Three-index inequalities that P, Q and G leave violated

Example 1: diphosphene with its P1–P2 bond stretched to 3.90 Å, in 6-31G*

Diphosphene (H₂P₂, SMILES P=P, with its heavy atoms numbered from the left), with its P1–P2 bond stretched from 2.02 to 3.90 Å. Its nuclei are fixed at these points, in Å:
P1 0.207 −1.939 0
P2 −0.207 1.939 0
H3 −1.171 −2.205 0
H4 1.171 2.205 0
We keep 12 electrons in 30 localized RHF/6-31G* orbitals, and freeze 20 core electrons. Filled in Hartree–Fock: 1 = s(P1), 2 = σ(P1–P2), 3 = πz(P1–P2), 4 = σ(P1–H3), 5 = s(P2), 6 = σ(P2–H4). Empty: 7 = σ*(P1–P2), 8 = πz*(P1–P2), 9 = σ*(P1–H3), 10 = σ*(P2–H4). Outer (empty, and beyond the valence shells): 11–19 = s, px, py, pz, dxy, dyz, dz², dxz, dx²−y² on P1; 20–28 = s, px, py, pz, dxy, dyz, dz², dxz, dx²−y² on P2; 29 = s on H3; 30 = s on H4.

H is the Hamiltonian in these orbitals, defined by its integrals rounded to doubles, and E₀ is its lowest singlet energy, in this finite basis and not the continuum. Energies are in millihartree, measured from the Hartree–Fock energy, rounded to −682.28768 hartree. Hartree–Fock means the solution that our iterations reach, which need not be the lowest. Bounds are proved, rounding errors included, and other numbers are only computed. The bounds are rounded outwards, and the windows between them come from the printed numbers. A solve can stop short of its optimum, usually by under 0.1 millihartree, so two solves of the same program can differ slightly.

A lower bound L comes from a semidefinite program that writes H − L as a sum of squares, plus terms that vanish at this electron number and spin. The P, Q and G conditions supply the squares O†O in which O is a sum of terms a_p a_q (P), of terms a†_p a†_q (Q), or of terms a†_p a_q and a constant (G). The T2′ condition supplies (C + u)†(C + u) + (C + v)(C + v)†, whose three-body parts cancel. Here C is a sum of cubic terms a†_p a_q a_r, and u and v are sums of single annihilators. The T1 condition supplies C†C + CC† with C a sum of terms a_p a_q a_r. For a singlet, T1 and T2′ each split by the spin of C, into a doublet and a quartet part. The quartet part of T2′ has no u or v, so it is plain T2. The dual program minimizes the energy over one- and two-electron density matrices that give the vanishing terms a zero mean and no allowed square a negative one. No real state need have these relaxed density matrices. A square's mean is a quadratic form in its coefficients, so each condition says that this form's matrix has no negative eigenvalue. To write it, we normal-order the terms with respect to Hartree–Fock, and count distinct products of spin-orbital operators as orthonormal.

An upper bound comes from a trial state, for which we try two or more choices of orbitals and starting point, suggested by a rough solve with the whole T2′ doublet, and keep the most promising. Apart from the bound, we compute the state's second-order perturbation correction, from a random sample of its terms if there are too many to sum.

A selected-CI trial state of about 1 million determinants in atom-centred orbitals gives E₀ ≤ −421.6, and second-order perturbation theory would lower its energy by 2.1. P, Q and G give E₀ ≥ −494.1, so the window between the bounds is 72.5 wide.

We show by hand that no state has the relaxed density matrices of P, Q and G. Any C that is cubic in creators and annihilators has {C†, C} = C†C + CC† ≥ 0, and this anticommutator is at most a two-electron operator. To find short C that violate it, we take the terms that weigh most in the lowest eigenvectors of the T1 and T2 matrices, up to 900 for each spin and symmetry, and run a beam search over sums of up to four of them. Here are a few, picked for both violation and variety, with their coefficients rounded to integers. Spin orbitals are written as an orbital's number and a spin, n is a†a, and means are in thousandths. Everything is real, so ⟨{B†, A}⟩ = ⟨{A†, B}⟩.

Inequality 1 is of type T2, on 3 = πz(P1–P2), 7 = σ*(P1–P2) and 8 = πz*(P1–P2).
Let C = a†7↓ a3↓ a8↑.
{C†, C} = n7↓ + n3↓ n8↑ − n7↓ n8↑ − n3↓ n7↓
operator | trial state | relaxed
n7↓ | 360.9 | 329.2
n3↓ n8↑ | 39.8 | 18.2
n7↓ n8↑ | 205.2 | 177.6
n3↓ n7↓ | 153.7 | 176.1
At the relaxed density matrices:
⟨{C†, C}⟩ = 329.2 + 18.2 − 177.6 − 176.1 = −6.3
That is negative, where the trial state gives 41.8. Imposing T2′ on this triple of orbitals, with every choice of spins and any u and v, raises the lower bound by 0.02.

Inequality 2 is of type T1, on 2 = σ(P1–P2), 3 = πz(P1–P2), 7 = σ*(P1–P2) and 8 = πz*(P1–P2).
Let A = a7↑ a2↑ a3↓ and B = a8↑ a2↑ a2↓.
{A†, A} = 1 − n2↑ − n7↑ − n3↓ + n2↑ n7↑ + n2↑ n3↓ + n3↓ n7↑
{B†, B} = 1 − n2↑ − n8↑ − n2↓ + n2↑ n8↑ + n2↑ n2↓ + n2↓ n8↑
{A†, B} = a†7↑ a†3↓ a2↓ a8↑
operator | trial state | relaxed
n2↑ | 636.0 | 665.9
n7↑ | 360.9 | 329.2
n3↓ | 522.3 | 546.1
n2↑ n7↑ | 81.5 | 35.7
n2↑ n3↓ | 368.4 | 375.8
n3↓ n7↑ | 216.4 | 181.4
a†7↑ a†3↓ a2↓ a8↑ | −213.3 | −166.5
n8↑ | 467.1 | 440.1
n2↓ | 636.0 | 665.9
n2↑ n8↑ | 262.7 | 284.4
n2↑ n2↓ | 515.7 | 597.8
n2↓ n8↑ | 325.1 | 296.6
At the relaxed density matrices:
⟨{A†, A}⟩ = 1000 − 665.9 − 329.2 − 546.1 + 35.7 + 375.8 + 181.4 = 51.7
⟨{B†, B}⟩ = 1000 − 665.9 − 440.1 − 665.9 + 284.4 + 597.8 + 296.6 = 406.9
⟨{A†, B}⟩ = −166.5
Take C = 3A + B. Then ⟨{C†, C}⟩ = 9·51.7 + 406.9 − 6·166.5 = −126.8.
That is negative, where the trial state gives 408.5. Imposing T1 on these triples of orbitals, with every choice of spins, raises the lower bound by 0.04.

Inequality 3 is of type T2, on 2 = σ(P1–P2), 3 = πz(P1–P2), 7 = σ*(P1–P2) and 8 = πz*(P1–P2).
Let A = a†7↓ a7↑ a2↑ and B = a†8↓ a7↑ a3↑.
{A†, A} = n7↓ + n2↑ n7↑ − n2↑ n7↓ − n7↑ n7↓
{B†, B} = n8↓ + n3↑ n7↑ − n3↑ n8↓ − n7↑ n8↓
{A†, B} = −a†2↑ a†8↓ a7↓ a3↑
operator | trial state | relaxed
n7↓ | 360.9 | 329.2
n2↑ n7↑ | 81.5 | 35.7
n2↑ n7↓ | 48.0 | 29.8
n7↑ n7↓ | 245.7 | 282.1
a†2↑ a†8↓ a7↓ a3↑ | −213.3 | −166.5
n8↓ | 467.1 | 440.1
n3↑ n7↑ | 153.7 | 176.1
n3↑ n8↓ | 39.8 | 18.2
n7↑ n8↓ | 205.2 | 177.6
At the relaxed density matrices:
⟨{A†, A}⟩ = 329.2 + 35.7 − 29.8 − 282.1 = 53.0
⟨{B†, B}⟩ = 440.1 + 176.1 − 18.2 − 177.6 = 420.4
⟨{A†, B}⟩ = 166.5
Take C = 3A − B. Then ⟨{C†, C}⟩ = 9·53.0 + 420.4 − 6·166.5 = −101.6.
That is negative, where the trial state gives 434.3. Imposing T2′ on these triples of orbitals, with every choice of spins and any u and v, raises the lower bound by 0.02.

Inequality 4 is of type T2, on 2 = σ(P1–P2), 3 = πz(P1–P2), 5 = s(P2), 7 = σ*(P1–P2) and 8 = πz*(P1–P2).
Let A = a†7↑ a8↑ a3↑, B = a†2↓ a8↓ a8↑ and D = a†5↓ a3↓ a8↑.
{A†, A} = n7↑ − n3↑ n7↑ + n3↑ n8↑ − n7↑ n8↑
{B†, B} = n2↓ − n2↓ n8↑ + n8↑ n8↓ − n2↓ n8↓
{D†, D} = n5↓ + n3↓ n8↑ − n5↓ n8↑ − n3↓ n5↓
{A†, B} = −a†3↑ a†2↓ a8↓ a7↑
{A†, D} = −a†3↑ a†5↓ a3↓ a7↑
{B†, D} = −a†5↓ a†8↓ a3↓ a2↓
operator | trial state | relaxed
n7↑ | 360.86 | 329.15
n3↑ n7↑ | 153.71 | 176.15
n3↑ n8↑ | 74.78 | 28.00
n7↑ n8↑ | 137.23 | 135.26
a†3↑ a†2↓ a8↓ a7↑ | −218.71 | −172.71
a†3↑ a†5↓ a3↓ a7↑ | 3.59 | 10.05
n2↓ | 635.99 | 665.90
n2↓ n8↑ | 325.12 | 296.61
n8↑ n8↓ | 352.69 | 384.60
n2↓ n8↓ | 262.67 | 284.45
a†5↓ a†8↓ a3↓ a2↓ | 4.96 | 10.41
n5↓ | 972.14 | 961.91
n3↓ n8↑ | 39.78 | 18.20
n5↓ n8↑ | 455.49 | 420.54
n3↓ n5↓ | 506.40 | 527.36
At the relaxed density matrices:
⟨{A†, A}⟩ = 329.15 − 176.15 + 28.00 − 135.26 = 45.74
⟨{B†, B}⟩ = 665.90 − 296.61 + 384.60 − 284.45 = 469.44
⟨{D†, D}⟩ = 961.91 + 18.20 − 420.54 − 527.36 = 32.21
⟨{A†, B}⟩ = 172.71
⟨{A†, D}⟩ = −10.05
⟨{B†, D}⟩ = −10.41
Take C = 5A − 2B + D. Then ⟨{C†, C}⟩ = 25·45.74 + 4·469.44 + 32.21 − 20·172.71 − 10·10.05 + 4·10.41 = −459.59.
That is negative, where the trial state gives 880.83. Imposing T2′ on these triples of orbitals, with every choice of spins and any u and v, raises the lower bound by 0.07.

Inequality 5 is of type T2, on 1 = s(P1), 2 = σ(P1–P2), 3 = πz(P1–P2), 7 = σ*(P1–P2), 8 = πz*(P1–P2) and 17 = outer dz²(P1).
Let A = a†3↓ a8↑ a3↑, B = a†7↓ a3↑ a2↑ and D = a†1↓ a17↑ a3↑.
{A†, A} = n3↓ + n3↑ n8↑ − n3↑ n3↓ − n3↓ n8↑
{B†, B} = n7↓ + n2↑ n3↑ − n2↑ n7↓ − n3↑ n7↓
{D†, D} = n1↓ + n3↑ n17↑ − n1↓ n3↑ − n1↓ n17↑
{A†, B} = a†8↑ a†7↓ a3↓ a2↑
{A†, D} = −a†8↑ a†1↓ a3↓ a17↑
{B†, D} = a†2↑ a†1↓ a7↓ a17↑
operator | trial state | relaxed
n3↓ | 522.32 | 546.14
n3↑ n8↑ | 74.78 | 28.00
n3↑ n3↓ | 406.27 | 500.72
n3↓ n8↑ | 39.78 | 18.20
a†8↑ a†7↓ a3↓ a2↑ | −218.71 | −172.71
a†8↑ a†1↓ a3↓ a17↑ | −14.72 | −21.27
n7↓ | 360.86 | 329.15
n2↑ n3↑ | 301.33 | 338.22
n2↑ n7↓ | 48.00 | 29.76
n3↑ n7↓ | 216.42 | 181.35
a†2↑ a†1↓ a7↓ a17↑ | 1.65 | 11.48
n1↓ | 972.14 | 961.91
n3↑ n17↑ | 1.16 | 1.52
n1↓ n3↑ | 509.85 | 530.12
n1↓ n17↑ | 1.83 | 1.03
At the relaxed density matrices:
⟨{A†, A}⟩ = 546.14 + 28.00 − 500.72 − 18.20 = 55.22
⟨{B†, B}⟩ = 329.15 + 338.22 − 29.76 − 181.35 = 456.26
⟨{D†, D}⟩ = 961.91 + 1.52 − 530.12 − 1.03 = 432.28
⟨{A†, B}⟩ = −172.71
⟨{A†, D}⟩ = 21.27
⟨{B†, D}⟩ = 11.48
Take C = 10A + 4B − D. Then ⟨{C†, C}⟩ = 100·55.22 + 16·456.26 + 432.28 − 80·172.71 − 20·21.27 − 8·11.48 = −1079.60.
That is negative, where the trial state gives 4126.54. Imposing T2′ on these triples of orbitals, with every choice of spins and any u and v, raises the lower bound by 0.01.

Inequality 6 is of type T1, on 1 = s(P1), 2 = σ(P1–P2), 3 = πz(P1–P2), 5 = s(P2), 7 = σ*(P1–P2) and 8 = πz*(P1–P2).
Let A = a8↑ a3↑ a2↓, B = a7↑ a3↑ a3↓, D = a8↑ a3↑ a5↓ and F = a8↑ a3↑ a1↓.
{A†, A} = 1 − n3↑ − n8↑ − n2↓ + n3↑ n8↑ + n2↓ n3↑ + n2↓ n8↑
{B†, B} = 1 − n3↑ − n7↑ − n3↓ + n3↑ n7↑ + n3↑ n3↓ + n3↓ n7↑
{D†, D} = 1 − n3↑ − n8↑ − n5↓ + n3↑ n8↑ + n3↑ n5↓ + n5↓ n8↑
{F†, F} = 1 − n3↑ − n8↑ − n1↓ + n3↑ n8↑ + n1↓ n3↑ + n1↓ n8↑
{A†, B} = a†8↑ a†2↓ a3↓ a7↑
{A†, D} = −a†2↓ a5↓ + n3↑ a†2↓ a5↓ + n8↑ a†2↓ a5↓
{A†, F} = −a†2↓ a1↓ + n3↑ a†2↓ a1↓ + n8↑ a†2↓ a1↓
{B†, D} = a†7↑ a†3↓ a5↓ a8↑
{B†, F} = a†7↑ a†3↓ a1↓ a8↑
{D†, F} = −a†5↓ a1↓ + n3↑ a†5↓ a1↓ + n8↑ a†5↓ a1↓
operator | trial state | relaxed
n3↑ | 522.32 | 546.14
n8↑ | 467.09 | 440.09
n2↓ | 635.99 | 665.90
n3↑ n8↑ | 74.78 | 28.00
n2↓ n3↑ | 368.39 | 375.79
n2↓ n8↑ | 325.12 | 296.61
a†8↑ a†2↓ a3↓ a7↑ | −213.26 | −166.48
a†2↓ a5↓ | 31.78 | 33.22
n3↑ a†2↓ a5↓ | 13.61 | 15.93
n8↑ a†2↓ a5↓ | 12.80 | 17.47
a†2↓ a1↓ | 31.78 | 33.22
n3↑ a†2↓ a1↓ | 13.61 | 15.93
n8↑ a†2↓ a1↓ | 12.80 | 17.47
n7↑ | 360.86 | 329.15
n3↓ | 522.32 | 546.14
n3↑ n7↑ | 153.71 | 176.15
n3↑ n3↓ | 406.27 | 500.72
n3↓ n7↑ | 216.42 | 181.35
a†7↑ a†3↓ a5↓ a8↑ | 18.75 | 12.95
a†7↑ a†3↓ a1↓ a8↑ | 18.74 | 12.96
n5↓ | 972.14 | 961.91
n3↑ n5↓ | 509.85 | 530.12
n5↓ n8↑ | 455.49 | 420.54
a†5↓ a1↓ | −1.53 | −2.36
n3↑ a†5↓ a1↓ | −0.62 | −1.55
n8↑ a†5↓ a1↓ | −0.64 | −1.46
n1↓ | 972.14 | 961.91
n1↓ n3↑ | 509.85 | 530.12
n1↓ n8↑ | 455.49 | 420.53
At the relaxed density matrices:
⟨{A†, A}⟩ = 1000 − 546.14 − 440.09 − 665.90 + 28.00 + 375.79 + 296.61 = 48.27
⟨{B†, B}⟩ = 1000 − 546.14 − 329.15 − 546.14 + 176.15 + 500.72 + 181.35 = 436.79
⟨{D†, D}⟩ = 1000 − 546.14 − 440.09 − 961.91 + 28.00 + 530.12 + 420.54 = 30.52
⟨{F†, F}⟩ = 1000 − 546.14 − 440.09 − 961.91 + 28.00 + 530.12 + 420.53 = 30.51
⟨{A†, B}⟩ = −166.48
⟨{A†, D}⟩ = −33.22 + 15.93 + 17.47 = 0.18
⟨{A†, F}⟩ = −33.22 + 15.93 + 17.47 = 0.18
⟨{B†, D}⟩ = 12.95
⟨{B†, F}⟩ = 12.96
⟨{D†, F}⟩ = 2.36 − 1.55 − 1.46 = −0.65
Take C = 5A + 2B − D − F. Then ⟨{C†, C}⟩ = 25·48.27 + 4·436.79 + 30.52 + 30.51 − 20·166.48 − 10·0.18 − 10·0.18 − 4·12.95 − 4·12.96 − 2·0.65 = −423.20.
That is negative, where the trial state gives 905.77. Imposing T1 on these triples of orbitals, with every choice of spins, raises the lower bound by 0.02.

Now we try longer operators. For each condition below we find the lowest eigenvector of its whole matrix at the relaxed density matrices of P, Q and G. We rank its cubic terms by their squared coefficient times their diagonal element's height above that eigenvalue. We take the highest, with every choice of spins on the same orbitals, and impose the condition on those alone, with any u and v for T2′. The eigenvalues are those of that smaller matrix, in thousandths. A negative eigenvalue is a violation, and any above −0.05 is shown as 0.

T1 quartet:
cubic terms | lowest eigenvalue | fifth | E₀ ≥ | gain
10 | −4.3 | 0 | −494.1 | 0.0
30 | −6.0 | 0 | −494.1 | 0.0
100 | −7.1 | 0 | −494.1 | 0.0
300 | −7.6 | 0 | −494.1 | 0.0
1000 | −7.7 | 0 | −494.1 | 0.0
4060 (all) | −7.7 | 0 | −494.1 | 0.0

T2 quartet:
cubic terms | lowest eigenvalue | fifth | E₀ ≥ | gain
10 | −30.0 | 0 | −494.1 | 0.0
30 | −36.5 | 0 | −494.0 | 0.1
100 | −39.4 | 0 | −494.0 | 0.1
300 | −40.7 | −1.0 | −493.7 | 0.4
1000 | −41.2 | −3.0 | −492.0 | 2.1
13050 (all) | −41.3 | −14.4 | −476.6 | 17.5

T2′ doublet:
cubic terms | lowest eigenvalue | fifth | E₀ ≥ | gain
14 | −62.5 | 0 | −494.0 | 0.1
42 | −69.3 | −2.0 | −494.0 | 0.1
144 | −75.2 | −8.3 | −493.8 | 0.3
452 | −79.7 | −12.5 | −493.0 | 1.1
1404 | −82.1 | −15.2 | −488.3 | 5.8
4086 | −82.9 | −16.7 | −474.5 | 19.6
27000 (all) | −83.0 | −45.2 | −427.6 | 66.5

Example 2: trimethylphosphine with its C1–P, P–C3 and P–C4 bonds stretched to 3.25 Å, in the valence orbitals of 6-31G

The definitions and methods carry over from above, with every symbol now referring to this example.

Trimethylphosphine (C₃H₉P, SMILES CP(C)C, with its heavy atoms numbered from the left), with its C1–P, P–C3 and P–C4 bonds stretched from 1.85 to 3.25 Å. Its nuclei are fixed at these points, in Å:
C1 1.415 0.535 2.45
P 0 −1.064 0
C3 1.415 0.535 −2.45
C4 −2.829 0.535 0
H5 0.935 0.25 3.385
H6 2.464 0.25 2.502
H7 1.338 1.613 2.318
H8 1.338 1.613 −2.318
H9 2.464 0.25 −2.502
H10 0.935 0.25 −3.385
H11 −3.399 0.25 0.883
H12 −3.399 0.25 −0.883
H13 −2.676 1.613 0
We keep 26 electrons in 25 localized RHF/6-31G valence orbitals, freeze 16 core electrons and leave out everything beyond the span of the intrinsic atomic orbitals (built on a minimal ANO-RCC basis). Filled in Hartree–Fock: 1 = σ(C1–P), 2 = σ(C1–H5), 3 = σ(C1–H6), 4 = σ(C1–H7), 5 = s(P), 6 = σ(P–C3), 7 = σ(P–C4), 8 = σ(C3–H8), 9 = σ(C3–H9), 10 = σ(C3–H10), 11 = σ(C4–H11), 12 = σ(C4–H12), 13 = σ(C4–H13). Empty: 14 = σ*(C1–P), 15 = σ*(C1–H5), 16 = σ*(C1–H6), 17 = σ*(C1–H7), 18 = σ*(P–C3), 19 = σ*(P–C4), 20 = σ*(C3–H8), 21 = σ*(C3–H9), 22 = σ*(C3–H10), 23 = σ*(C4–H11), 24 = σ*(C4–H12), 25 = σ*(C4–H13).

Energies are in millihartree, measured from the Hartree–Fock energy, rounded to −459.04057 hartree.

A selected-CI trial state of about 1 million determinants in localized orbitals gives E₀ ≤ −423.5, and second-order perturbation theory would lower its energy by 1.0. P, Q and G give E₀ ≥ −502.9, so the window between the bounds is 79.4 wide.

Inequality 1 is of type T1, on 4 = σ(C1–H7), 14 = σ*(C1–P) and 17 = σ*(C1–H7).
Let C = a17↑ a14↑ a4↑.
{C†, C} = 1 − n4↑ − n14↑ − n17↑ + n4↑ n14↑ + n4↑ n17↑ + n14↑ n17↑
operator | trial state | relaxed
n4↑ | 988.47 | 983.88
n14↑ | 223.85 | 221.59
n17↑ | 12.22 | 16.16
n4↑ n14↑ | 220.71 | 213.00
n4↑ n17↑ | 2.18 | 1.16
n14↑ n17↑ | 2.47 | 6.00
At the relaxed density matrices:
⟨{C†, C}⟩ = 1000 − 983.88 − 221.59 − 16.16 + 213.00 + 1.16 + 6.00 = −1.47
That is negative, where the trial state gives 0.82. Imposing T1 on this triple of orbitals, with every choice of spins, raises the lower bound by less than 0.01.

Inequality 2 is of type T2, on 1 = σ(C1–P), 6 = σ(P–C3), 14 = σ*(C1–P) and 18 = σ*(P–C3).
Let A = a†1↑ a18↑ a6↑ and B = a†14↓ a18↓ a18↑.
{A†, A} = n1↑ − n1↑ n6↑ − n1↑ n18↑ + n6↑ n18↑
{B†, B} = n14↓ − n14↓ n18↑ + n18↑ n18↓ − n14↓ n18↓
{A†, B} = −a†6↑ a†14↓ a18↓ a1↑
operator | trial state | relaxed
n1↑ | 776.9 | 782.7
n1↑ n6↑ | 599.6 | 614.6
n1↑ n18↑ | 163.4 | 163.7
n6↑ n18↑ | 34.1 | 20.9
a†6↑ a†14↓ a18↓ a1↑ | 100.3 | 102.9
n14↓ | 223.9 | 221.6
n14↓ n18↑ | 62.4 | 65.4
n18↑ n18↓ | 173.0 | 191.7
n14↓ n18↓ | 46.0 | 53.3
At the relaxed density matrices:
⟨{A†, A}⟩ = 782.7 − 614.6 − 163.7 + 20.9 = 25.3
⟨{B†, B}⟩ = 221.6 − 65.4 + 191.7 − 53.3 = 294.6
⟨{A†, B}⟩ = −102.9
Take C = 3A + B. Then ⟨{C†, C}⟩ = 9·25.3 + 294.6 − 6·102.9 = −95.1.
That is negative, where the trial state gives 118.7. Imposing T2′ on these triples of orbitals, with every choice of spins and any u and v, raises the lower bound by 0.11.

Inequality 3 is of type T1, on 1 = σ(C1–P), 6 = σ(P–C3), 14 = σ*(C1–P) and 18 = σ*(P–C3).
Let A = a14↑ a1↑ a6↓ and B = a18↑ a1↑ a1↓.
{A†, A} = 1 − n1↑ − n14↑ − n6↓ + n1↑ n14↑ + n1↑ n6↓ + n6↓ n14↑
{B†, B} = 1 − n1↑ − n18↑ − n1↓ + n1↑ n18↑ + n1↑ n1↓ + n1↓ n18↑
{A†, B} = a†14↑ a†6↓ a1↓ a18↑
operator | trial state | relaxed
n1↑ | 776.9 | 782.7
n14↑ | 223.9 | 221.6
n6↓ | 776.9 | 782.7
n1↑ n14↑ | 34.1 | 20.9
n1↑ n6↓ | 616.3 | 625.6
n6↓ n14↑ | 175.7 | 166.1
a†14↑ a†6↓ a1↓ a18↑ | 100.3 | 102.9
n18↑ | 223.9 | 221.6
n1↓ | 776.9 | 782.7
n1↑ n18↑ | 163.4 | 163.7
n1↑ n1↓ | 726.7 | 756.2
n1↓ n18↑ | 175.7 | 166.1
At the relaxed density matrices:
⟨{A†, A}⟩ = 1000 − 782.7 − 221.6 − 782.7 + 20.9 + 625.6 + 166.1 = 25.6
⟨{B†, B}⟩ = 1000 − 782.7 − 221.6 − 782.7 + 163.7 + 756.2 + 166.1 = 299.0
⟨{A†, B}⟩ = 102.9
Take C = 3A − B. Then ⟨{C†, C}⟩ = 9·25.6 + 299.0 − 6·102.9 = −88.0.
That is negative, where the trial state gives 121.9. Imposing T1 on these triples of orbitals, with every choice of spins, raises the lower bound by 0.13.

Inequality 4 is of type T2, on 1 = σ(C1–P), 7 = σ(P–C4), 14 = σ*(C1–P) and 19 = σ*(P–C4).
Let A = a†7↓ a19↑ a7↑ and B = a†1↓ a14↑ a7↑.
{A†, A} = n7↓ + n7↑ n19↑ − n7↑ n7↓ − n7↓ n19↑
{B†, B} = n1↓ + n7↑ n14↑ − n1↓ n7↑ − n1↓ n14↑
{A†, B} = −a†19↑ a†1↓ a7↓ a14↑
operator | trial state | relaxed
n7↓ | 777.0 | 782.7
n7↑ n19↑ | 34.1 | 20.9
n7↑ n7↓ | 726.8 | 756.3
n7↓ n19↑ | 21.4 | 16.8
a†19↑ a†1↓ a7↓ a14↑ | 100.2 | 102.9
n1↓ | 776.9 | 782.7
n7↑ n14↑ | 163.4 | 163.7
n1↓ n7↑ | 616.3 | 625.7
n1↓ n14↑ | 21.4 | 16.8
At the relaxed density matrices:
⟨{A†, A}⟩ = 782.7 + 20.9 − 756.3 − 16.8 = 30.5
⟨{B†, B}⟩ = 782.7 + 163.7 − 625.7 − 16.8 = 303.9
⟨{A†, B}⟩ = −102.9
Take C = 3A + B. Then ⟨{C†, C}⟩ = 9·30.5 + 303.9 − 6·102.9 = −39.0.
That is negative, where the trial state gives 267.5. Imposing T2′ on these triples of orbitals, with every choice of spins and any u and v, raises the lower bound by less than 0.01.

Inequality 5 is of type T2, on 1 = σ(C1–P), 7 = σ(P–C4), 14 = σ*(C1–P) and 19 = σ*(P–C4).
Let A = a†19↑ a14↑ a1↑ and B = a†7↓ a1↓ a1↑.
{A†, A} = n19↑ + n1↑ n14↑ − n1↑ n19↑ − n14↑ n19↑
{B†, B} = n7↓ + n1↑ n1↓ − n1↑ n7↓ − n1↓ n7↓
{A†, B} = a†14↑ a†7↓ a1↓ a19↑
operator | trial state | relaxed
n19↑ | 223.8 | 221.6
n1↑ n14↑ | 34.1 | 20.9
n1↑ n19↑ | 163.4 | 163.7
n14↑ n19↑ | 46.0 | 53.3
a†14↑ a†7↓ a1↓ a19↑ | 100.2 | 102.9
n7↓ | 777.0 | 782.7
n1↑ n1↓ | 726.7 | 756.2
n1↑ n7↓ | 616.3 | 625.7
n1↓ n7↓ | 599.6 | 614.7
At the relaxed density matrices:
⟨{A†, A}⟩ = 221.6 + 20.9 − 163.7 − 53.3 = 25.5
⟨{B†, B}⟩ = 782.7 + 756.2 − 625.7 − 614.7 = 298.5
⟨{A†, B}⟩ = 102.9
Take C = 3A − B. Then ⟨{C†, C}⟩ = 9·25.5 + 298.5 − 6·102.9 = −89.4.
That is negative, where the trial state gives 123.1. Imposing T2′ on these triples of orbitals, with every choice of spins and any u and v, raises the lower bound by 0.08.

Inequality 6 is of type T2, on 1 = σ(C1–P), 6 = σ(P–C3), 7 = σ(P–C4), 14 = σ*(C1–P), 18 = σ*(P–C3) and 19 = σ*(P–C4).
Let A = a†1↓ a14↑ a1↑, B = a†6↓ a18↑ a1↑ and D = a†7↓ a19↑ a1↑.
{A†, A} = n1↓ + n1↑ n14↑ − n1↑ n1↓ − n1↓ n14↑
{B†, B} = n6↓ + n1↑ n18↑ − n1↑ n6↓ − n6↓ n18↑
{D†, D} = n7↓ + n1↑ n19↑ − n1↑ n7↓ − n7↓ n19↑
{A†, B} = −a†14↑ a†6↓ a1↓ a18↑
{A†, D} = −a†14↑ a†7↓ a1↓ a19↑
{B†, D} = −a†18↑ a†7↓ a6↓ a19↑
operator | trial state | relaxed
n1↓ | 776.95 | 782.69
n1↑ n14↑ | 34.12 | 20.87
n1↑ n1↓ | 726.74 | 756.24
n1↓ n14↑ | 21.39 | 16.79
a†14↑ a†6↓ a1↓ a18↑ | 100.26 | 102.93
a†14↑ a†7↓ a1↓ a19↑ | 100.24 | 102.92
n6↓ | 776.95 | 782.69
n1↑ n18↑ | 163.41 | 163.70
n1↑ n6↓ | 616.29 | 625.63
n6↓ n18↑ | 21.39 | 16.79
a†18↑ a†7↓ a6↓ a19↑ | −100.25 | −102.92
n7↓ | 776.98 | 782.73
n1↑ n19↑ | 163.38 | 163.67
n1↑ n7↓ | 616.32 | 625.66
n7↓ n19↑ | 21.39 | 16.79
At the relaxed density matrices:
⟨{A†, A}⟩ = 782.69 + 20.87 − 756.24 − 16.79 = 30.53
⟨{B†, B}⟩ = 782.69 + 163.70 − 625.63 − 16.79 = 303.97
⟨{D†, D}⟩ = 782.73 + 163.67 − 625.66 − 16.79 = 303.95
⟨{A†, B}⟩ = −102.93
⟨{A†, D}⟩ = −102.92
⟨{B†, D}⟩ = 102.92
Take C = 4A + B + D. Then ⟨{C†, C}⟩ = 16·30.53 + 303.97 + 303.95 − 8·102.93 − 8·102.92 + 2·102.92 = −344.56.
That is negative, where the trial state gives 208.87. Imposing T2′ on these triples of orbitals, with every choice of spins and any u and v, raises the lower bound by 0.24.

Inequality 7 is of type T1, on 6 = σ(P–C3), 7 = σ(P–C4), 18 = σ*(P–C3) and 19 = σ*(P–C4).
Let A = a18↑ a6↑ a7↓, B = a18↑ a7↑ a6↓, D = a19↑ a6↑ a6↓ and F = a7↑ a6↑ a18↓.
{A†, A} = 1 − n6↑ − n18↑ − n7↓ + n6↑ n18↑ + n6↑ n7↓ + n7↓ n18↑
{B†, B} = 1 − n7↑ − n18↑ − n6↓ + n7↑ n18↑ + n6↓ n7↑ + n6↓ n18↑
{D†, D} = 1 − n6↑ − n19↑ − n6↓ + n6↑ n19↑ + n6↑ n6↓ + n6↓ n19↑
{F†, F} = 1 − n6↑ − n7↑ − n18↓ + n6↑ n7↑ + n6↑ n18↓ + n7↑ n18↓
{A†, B} = a†6↑ a†7↓ a6↓ a7↑
{A†, D} = a†18↑ a†7↓ a6↓ a19↑
{A†, F} = a†18↑ a†7↓ a18↓ a7↑
{B†, D} = a†7↑ a†18↑ a19↑ a6↑
{B†, F} = −a†18↑ a†6↓ a18↓ a6↑
{D†, F} = a†19↑ a†6↓ a18↓ a7↑
operator | trial state | relaxed
n6↑ | 776.9 | 782.7
n18↑ | 223.9 | 221.6
n7↓ | 777.0 | 782.7
n6↑ n18↑ | 34.1 | 20.9
n6↑ n7↓ | 616.3 | 625.7
n7↓ n18↑ | 175.7 | 166.1
a†6↑ a†7↓ a6↓ a7↑ | 16.7 | 11.0
a†18↑ a†7↓ a6↓ a19↑ | −100.2 | −102.9
a†18↑ a†7↓ a18↓ a7↑ | 12.3 | 2.4
n7↑ | 777.0 | 782.7
n6↓ | 776.9 | 782.7
n7↑ n18↑ | 163.4 | 163.7
n6↓ n7↑ | 616.3 | 625.7
n6↓ n18↑ | 21.4 | 16.8
a†7↑ a†18↑ a19↑ a6↑ | −58.0 | −67.0
a†18↑ a†6↓ a18↓ a6↑ | −12.7 | −4.1
n19↑ | 223.8 | 221.6
n6↑ n19↑ | 163.4 | 163.7
n6↑ n6↓ | 726.7 | 756.2
n6↓ n19↑ | 175.7 | 166.1
a†19↑ a†6↓ a18↓ a7↑ | −42.3 | −35.9
n18↓ | 223.9 | 221.6
n6↑ n7↑ | 599.6 | 614.7
n6↑ n18↓ | 21.4 | 16.8
n7↑ n18↓ | 175.7 | 166.1
At the relaxed density matrices:
⟨{A†, A}⟩ = 1000 − 782.7 − 221.6 − 782.7 + 20.9 + 625.7 + 166.1 = 25.7
⟨{B†, B}⟩ = 1000 − 782.7 − 221.6 − 782.7 + 163.7 + 625.7 + 16.8 = 19.2
⟨{D†, D}⟩ = 1000 − 782.7 − 221.6 − 782.7 + 163.7 + 756.2 + 166.1 = 299.0
⟨{F†, F}⟩ = 1000 − 782.7 − 782.7 − 221.6 + 614.7 + 16.8 + 166.1 = 10.6
⟨{A†, B}⟩ = 11.0
⟨{A†, D}⟩ = −102.9
⟨{A†, F}⟩ = 2.4
⟨{B†, D}⟩ = −67.0
⟨{B†, F}⟩ = 4.1
⟨{D†, F}⟩ = −35.9
Take C = 2A + B + D + F. Then ⟨{C†, C}⟩ = 4·25.7 + 19.2 + 299.0 + 10.6 + 4·11.0 − 4·102.9 + 4·2.4 − 2·67.0 + 2·4.1 − 2·35.9 = −124.0.
That is negative, where the trial state gives 63.6. Imposing T1 on these triples of orbitals, with every choice of spins, raises the lower bound by 0.13.

Now we try longer operators.

T2′ doublet:
cubic terms | lowest eigenvalue | fifth | E₀ ≥ | gain
16 | −18.4 | 0 | −502.6 | 0.3
44 | −61.5 | −15.9 | −500.8 | 2.1
124 | −71.9 | −46.9 | −498.9 | 4.0
446 | −80.2 | −51.1 | −495.0 | 7.9
1580 | −87.2 | −56.6 | −484.8 | 18.1
4570 | −91.9 | −65.5 | −458.5 | 44.4
15625 (all) | −94.2 | −73.3 | −427.8 | 75.1